A donor in a prolate valley and a magnetic field

The masses along x, y and z are 1, 1 and 20. In effective atomic units H = ½(p_x + A_x)² + ½(p_y + A_y)² + 0.025p_z² − 1/r, with A = 0.1(−y, x, 0) for a field B = 0.2. Enclose E, the lowest level with L_z = m = −2 and odd parity under z → −z, in the 3D continuum.

Bounds are rounded outwards (lower ones down, upper ones up). Gaps and percentages come from the printed numbers.

Without the attraction the spectrum starts at E₀ = 0.1, the lowest Landau level.

Lowering every inverse mass to 0.05 and dropping the harmonic term leaves a Coulomb level with n = 4, so E ≥ −1/(2·0.05·4²) − 0.2 ≥ −0.8250. The kinetic energy contains 0.025(p_x² + p_y² + p_z²) and 0.475(p_x² + p_y²). Each can take part of the charge, as a Coulomb problem in 3 and 2 dimensions with n ≥ 4 and 5/2. Shares in the ratio 0.8 : 5.9375 give E ≥ −1/13.475 − 0.2 ≥ −0.2743. From above, the trial function r³ e^(−λr) with nℓ = 4f has ⟨H⟩ = (41/120)λ² − 0.25λ − 0.2 + 0.075/λ², and λ = 0.8 gives E ≤ −0.0641.

To prove E ≥ ε, show that H − ε has no negative eigenvalue. For a share t of the kinetic energy, write H − ε = [t(p² + λ²)/2 − 1/r] + W. The bracket is diagonal in the Sturmians, which are Coulomb functions with the common exponent λ and ⟨1/r⟩ = 1. Its entries are tλn − 1, with n = radial nodes + ℓ + 1, so only the first few are negative. W is a sum of squares ‖Xψ‖². Projecting each Xψ on a few Sturmians can only lower it, and leaves a finite matrix (Bazley–Fox).

Take t = 0.05, λ = 3.6 and ε = −0.2391, so that W = 0.475|p_x − ip_y − 0.1i(x − iy)|² + 0.00025(x² + y²) + 0.0001 in this sector, where |X|² means X†X. Drop the last term, which is positive. Let c₁ to c₈ be ψ's coefficients on (nℓ) = 4f, 5f, 6f, 6h, 7f, 7h, 8f, 8h. The bracket is nonnegative on all others, and on these it gives
  −0.28c₁² − 0.1c₂² + 0.08c₃² + 0.08c₄² + 0.26c₅² + 0.26c₆² + 0.44c₇² + 0.44c₈².
Projected on n ≤ 6, the term in |p_x − ip_y − 0.1i(x − iy)|² adds
  4.167(c₁ + 0.3419c₂ − 0.1720c₃ + 0.3995c₄ − 0.08881c₅ + 0.1176c₆ + 0.002092c₇ − 0.002274c₈)²
  + 3.796(c₂ + 0.07148c₃ − 0.02016c₄ − 0.3089c₅ + 0.4101c₆ + 0.006988c₇ − 0.007597c₈)².
The term in x² + y² adds
  3.215e-4(c₁ − (3√2/4)c₂ + (1/2)c₃ − (√5/5)c₄ − (√30/60)c₅ + (√15/30)c₆)²
  + 4.421e-4(c₂ − 1.414c₃ + (4√10/55)c₄ + 0.7746c₅ − 0.4979c₆ − 0.1557c₇ + 0.1693c₈)²
  + 2.296e-4(c₃ − 1.351c₅ + 0.4844c₇)²
  + 2.630e-4(c₄ − (41√3/90)c₆ + (√78/45)c₈)²
  + 7.073e-5(c₅ − 0.6030c₇)²
  + 1.811e-4(c₆ − 0.3922c₈)².
The sum has the diagonal 3.89, 4.18, 0.224, 0.747, 0.656, 0.957, 0.440, 0.440. Eliminating c₈ down to c₁ gives the pivots 0.440, 0.440, 0.956, 0.368, 0.716, 0.10, 0.685, 0.076. With no negative pivots, E ≥ −0.2391.

Now every square is projected on n ≤ N + 1 and ℓ ≤ max ℓ + 1. The upper bound is Rayleigh–Ritz's on n ≤ N, with its own λ, and both are checked in interval arithmetic.
N | max ℓ | functions | λ | t | lower | upper | gap/binding | seconds, given λ
4 | 3 | 1 | 4 | 0.049 | −0.33 | −0.064 | 1.4 | 0.06
5 | 4 | 2 | 3.5 | 0.049 | −0.24 | −0.070 | 0.89 | 0.05
6 | 5 | 4 | 2.9 | 0.049 | −0.155 | −0.0829 | 0.38 | 0.04
8 | 7 | 9 | 2.5 | 0.049 | −0.1004 | −0.0889 | 0.060 | 0.04
10 | 9 | 16 | 2 | 0.049 | −0.09240 | −0.09080 | 0.0084 | 0.05
13 | 12 | 30 | 2 | 0.049 | −0.091616 | −0.09139 | 0.0012 | 0.05
17 | 16 | 56 | 2.5 | 0.049 | −0.0915762 | −0.091564 | 6.4e-5 | 0.07
23 | 20 | 108 | 2.5 | 0.049 | −0.091574548 | −0.09157397 | 3.0e-6 | 0.06
31 | 24 | 198 | 2.5 | 0.049 | −0.091574486 | −0.091574457 | 1.5e-7 | 0.1
The binding energy obeys 0.191574457 ≤ E₀ − E ≤ 0.191574486, and relative gaps use its lower end. The earlier lower bounds fall short of the best upper one by 383% (heaviest mass), 95.4% (split charge) and 77% (the worked projection).

At N = 17 and ε = −0.0915762, W = 0.4755|p_x − ip_y − 0.1i(x − iy)|² + 0.000245(x² + y²) + 0.0005p_z² + 0.0237512. Without the term in |p_x − ip_y − 0.1i(x − iy)|², the bound is −0.55; without x² + y², the bound is −0.0971; without p_z², the bound is −0.09195.

Keeping only the lowest angular momenta, at N = 17 and the same λ, with t searched afresh:
max ℓ | its weight in ψ at N = 31 (uncertified) | lower | upper
3 | 0.6926 | none found | −0.072
5 | 0.2369 | −0.20 | −0.084
7 | 0.0562 | −0.0944 | −0.0892
9 | 0.0115 | −0.09191 | −0.09089
11 | 0.0022 | −0.091630 | −0.09139

The best Ritz function's moments (uncertified), with the first trial's in brackets, are ⟨1/r⟩ ≈ 0.226 (0.200), ⟨x² + y²⟩ ≈ 22.2 (23.4), ⟨z²⟩ ≈ 3.13 (11.7), ⟨p_x² + p_y²⟩ ≈ 0.411 (0.427) and ⟨p_z²⟩ ≈ 0.730 (0.213).

Other levels, bounded the same way:
sector | level | lower | upper | level − E ≥ | ≤
m = 0, even in z | 1 | −1.04724 | −1.04720 | −0.95567 | −0.95562
m = 0, odd in z | 1 | −0.50350 | −0.50349 | −0.41193 | −0.41191
m = −1, even in z | 1 | −0.23059 | −0.23058 | −0.13902 | −0.13900

Varying B:
B | E₀ | binding at least | at most
0.06 | 0.03 | 0.12006 | 0.12007
0.14 | 0.07 | 0.16583 | 0.16584
0.2 | 0.1 | 0.19157 | 0.19158
0.28 | 0.14 | 0.22010 | 0.22011